Quenched free energy of a disordered mixture of dimers and trimers on a chain

Rods of two and three sites cover part of an infinite chain without overlapping. A step adds a site, with weight u if a dimer starts there, v if a trimer does, or w if it is empty. Steps are independently of type A with (v, w) = (2, 6) or B with (v, w) = (3, 1), equally likely, and u = 1 throughout. Bound γ = lim ⟨ln Z⟩/N = −βf per step.

Bounds are rounded outwards (lower ones down, upper ones up), as are the least and greatest ratios below. Gaps come from the printed numbers.

The state is how many further sites are already covered, 0, 1 or 2. From the old state (row) to the new (column), the transfer matrices are A = [6 1 2; 1 0 0; 0 1 0] and B = [1 1 3; 1 0 0; 0 1 0].

By Jensen, averaging Z itself bounds γ from above: (1/2)A + (1/2)B = [7 2 5; 2 0 0; 0 2 0]/2 has the characteristic polynomial 2λ³ − 7λ² − 2λ − 5 and top eigenvalue 3.9181, so γ ≤ 1.3657. Multiplying each type's matrix by some c > 0 only adds ⟨ln c⟩ to γ, but can improve this annealed bound (Morita). Annealing shifts the types' frequencies to 0.774 and 0.226, and c = (1, 3) counters that. It gives [9 4 11; 4 0 0; 0 4 0]/2, with eigenvalue 5.8325, and subtracting (1/2) ln 3 leaves γ ≤ 1.2142. Such weights on runs of 2, 3 and 4 steps give 1.21036, 1.21030 and 1.210151. From below, ln Z is convex in the entries' logarithms, so each entry may be replaced by its geometric mean: [2.4495 1 2.4495; 1 0 0; 0 1 0] has eigenvalue 3.0427, and γ ≥ 1.1127.

End the product of matrices with the column e = (3, 1, 1), which doesn't change γ. A step M after the k steps W multiplies Z by a weighted mean of the ratios of WMe's components to We's, whatever came earlier. So the mean logarithms of the least and greatest ratio bound γ.
k = 0: Ae = (21, 3, 1): 1 to 7; Be = (7, 3, 1): 1 to 3. So ln 1 ≤ γ ≤ (1/2) ln 7 + (1/2) ln 3, or 0.000 ≤ γ ≤ 1.523.
k = 1: AAe = (131, 21, 3): 3 to 7; ABe = (47, 7, 3): 47/21 to 3; BAe = (27, 21, 3): 3 to 7; BBe = (13, 7, 3): 13/7 to 3. So (1/2) ln 3 + (1/4) ln(47/21) + (1/4) ln(13/7) ≤ γ ≤ (1/2) ln 7 + (1/2) ln 3, or 0.905 ≤ γ ≤ 1.523.
k = 2: AAAe = (813, 131, 21): 813/131 to 7; AABe = (295, 47, 7): 47/21 to 7/3; ABAe = (189, 27, 21): 27/7 to 7; ABBe = (91, 13, 7): 13/7 to 7/3; BAAe = (161, 131, 21): 161/27 to 7; BABe = (63, 47, 7): 47/21 to 7/3; BBAe = (57, 27, 21): 27/7 to 7; BBBe = (29, 13, 7): 13/7 to 7/3. So 1.145 ≤ γ ≤ 1.397.
k = 3: AAAAe = (5051, 813, 131): 813/131 to 131/21; AAABe = (1831, 295, 47): 47/21 to 2.253; AABAe = (1203, 189, 27): 27/7 to 4.078; AABBe = (573, 91, 13): 13/7 to 573/295; ABAAe = (1139, 161, 131): 161/27 to 131/21; ABABe = (439, 63, 47): 47/21 to 7/3; ABBAe = (411, 57, 27): 27/7 to 411/91; ABBBe = (201, 29, 13): 13/7 to 29/13; BAAAe = (1007, 813, 131): 813/131 to 6.255; BAABe = (363, 295, 47): 47/21 to 363/161; BABAe = (279, 189, 27): 27/7 to 31/7; BABBe = (125, 91, 13): 13/7 to 125/63; BBAAe = (355, 161, 131): 161/27 to 131/21; BBABe = (131, 63, 47): 47/21 to 7/3; BBBAe = (147, 57, 27): 27/7 to 147/29; BBBBe = (63, 29, 13): 13/7 to 29/13. The unrounded ratios give 1.145 ≤ γ ≤ 1.227.

Gaps are relative to the plain annealed bound's excess over the last row's midpoint, 0.156.
k | sequences | γ ≥ | γ ≤ | gap | time
3 | 16 | 1.145 | 1.227 | 53% | <0.01 s
4 | 32 | 1.193 | 1.225 | 21% | <0.01 s
5 | 64 | 1.207 | 1.221 | 9.0% | <0.01 s
6 | 128 | 1.2072 | 1.2114 | 2.7% | <0.01 s
7 | 256 | 1.2090 | 1.2108 | 1.2% | <0.01 s
8 | 512 | 1.20997 | 1.21065 | 0.44% | <0.01 s
10 | 2,048 | 1.210067 | 1.210159 | 0.059% | <0.01 s
12 | 8,192 | 1.210126 | 1.210138 | 0.0077% | 0.05 s
14 | 32,768 | 1.2101308 | 1.2101326 | 0.0012% | 0.1 s
16 | 131,072 | 1.21013133 | 1.21013158 | 0.00016% | 0.6 s

The periodic chain AB = [7 8 18; 1 1 3; 1 0 0] grows at 1.1496 per step, below γ. Long pure stretches, with eigenvalues 6.2128 and 2.1304, give 1.2915, above γ.